Frustrating spins 1/2 on an 11-site fragment of the face-centred cubic lattice

All 11 sites have spin s = 1/2. H = Σ J Sᵢ·Sⱼ over 24 bonds:
J = 1 on 1–4, 2–6, 3–4, 3–6, 3–7, 4–8, 4–9, 5–7, 6–8, 6–10, 7–9, 7–10, 8–11, 9–11, 10–11
J = x on 1–3, 2–3, 3–5, 4–6, 4–7, 6–7, 8–9, 8–10, 9–10
As x rises from 0, bound the first point x* at which the ground state's total spin changes.

Bounds are rounded outwards (lower ones down, upper ones up), and the intercepts and slopes of the states' lines are rounded up. Percentages come from the printed bounds.

Write H = A + xB. For x ≤ 0, Lieb–Mattis applies to the sublattices {1,2,3,5,8,9,10} and {4,6,7,11}, of spins 7×1/2 = 7/2 and 4×1/2 = 2, so S = 3/2. Let E be the lowest energy with S = 3/2, and F that of the other 5 sectors. Certified diagonalization (<0.1 s) gives, at x = 0:
S | multiplets | energy ≥ | slope ⟨B⟩ ≤
1/2 | 132 | −5.128 | 1.365
3/2 | 165 | −5.492 | 1.910
5/2 | 110 | −4.171 | 1.931
7/2 | 44 | −2.212 | 1.963
9/2 | 10 | 0.486 | 2.136
The one sector left out has energy ≥ 3.749.

Split B into solvable pieces, with S(…) summing spins:
  S₃·S(1,2,5) ≥ −(1/2)×(3/2 + 1) = −1.25
  0.5 S(4,6,7)² ≥ 0.5×(1/2)×(3/2) = 0.375
  0.5 S(8,9,10)² ≥ 0.5×(1/2)×(3/2) = 0.375
Subtract the squares' s(s+1) terms, 3×0.75 = 2.25. So B ≥ −1.25 + 0.375 + 0.375 − 2.25 = −2.75. By Weyl, F ≥ −5.128 − 2.75x while E's state at x = 0 gives E ≤ −5.491 + 1.91x, so x* ≥ 0.363/4.66 ≥ 0.0778.

E and F are concave, so they lie above their chords and below their states' lines ⟨A⟩ + x⟨B⟩. The spin holds while one of E's lines is under F's chords, and has changed once one of F's lines is under E's chords. A coarse scan first finds the spin changed at x = 1, so start there.
x = 1: E ≥ −4.576 with line −2.049 − 2.525x, and F ≥ −4.843 (S = 1/2) with line −3.344 − 1.497x.
  −5.491 + 1.91x minus F's chord is −0.363 at 0 and 1.262 at 1, so x* ≥ 1×0.363/1.625 ≥ 0.22.
  −3.344 − 1.497x minus E's chord is 2.148 at 0 and −0.265 at 1, so x* ≤ 1×2.148/2.413 ≤ 0.90.
x = 0.5: E ≥ −4.618 with line −5.375 + 1.518x, and F ≥ −4.577 (S = 1/2) with line −4.921 + 0.692x.
  [0, 0.5] is safe: at worst, at 0.5, −4.616 < −4.577.
  −5.375 + 1.518x minus F's chord is −0.039 at 0.5 and 0.986 at 1, so x* ≥ 0.5 + 0.5×0.039/1.025 ≥ 0.51.
  −3.344 − 1.497x minus E's chord is 0.5255 at 0.5 and −0.265 at 1, so x* ≤ 0.5 + 0.5×0.5255/0.7905 ≤ 0.84.
x = 0.7: E ≥ −4.35 with line −5.115 + 1.095x, and F ≥ −4.502 (S = 1/2) with line −4.477 − 0.034x.
  −5.375 + 1.518x minus F's chord is −0.039 at 0.5 and 0.1896 at 0.7, so x* ≥ 0.5 + 0.2×0.039/0.2286 ≥ 0.534.
  −4.921 + 0.692x minus E's chord is 0.043 at 0.5 and −0.0866 at 0.7, so x* ≤ 0.5 + 0.2×0.043/0.1296 ≤ 0.567.
x = 0.55: E ≥ −4.544 with line −5.336 + 1.443x, and F ≥ −4.545 (S = 1/2) with line −4.849 + 0.554x.
  −5.336 + 1.443x minus F's chord is −0.0375 at 0.5 and 0.00265 at 0.55, so x* ≥ 0.5 + 0.05×0.0375/0.04015 ≥ 0.5466.
  −4.849 + 0.554x minus E's chord is 0.046 at 0.5 and −0.0003 at 0.55, so x* ≤ 0.5 + 0.05×0.046/0.0463 ≤ 0.5497.
x = 0.548: E ≥ −4.546 with line −5.3381 + 1.4457x, and F ≥ −4.546 (S = 1/2) with line −4.8527 + 0.5598x.
  −5.3381 + 1.4457x minus F's chord is −0.03825 at 0.5 and 0.0001436 at 0.548, so x* ≥ 0.5 + 0.048×0.03825/0.0383936 ≥ 0.5478.
  −4.8527 + 0.5598x minus E's chord is 0.0000704 at 0.548 and −0.00081 at 0.55, so x* ≤ 0.548 + 0.002×0.0000704/0.0008804 ≤ 0.5482.

So 0.5478 ≤ x* ≤ 0.5482. The width is 0.073% of the lower end, and Weyl's bound reached 14% of that end. To first order in x, S = 1/2 would cross at (−5.128 + 5.492)/(1.91 − 1.365) ≈ 0.668. Classical spins start to cant near 0.479. Further diagonalization finds a ground state with S = 1/2 at x = 0.55, 1, 1.5, 2, 3, 5 and 10.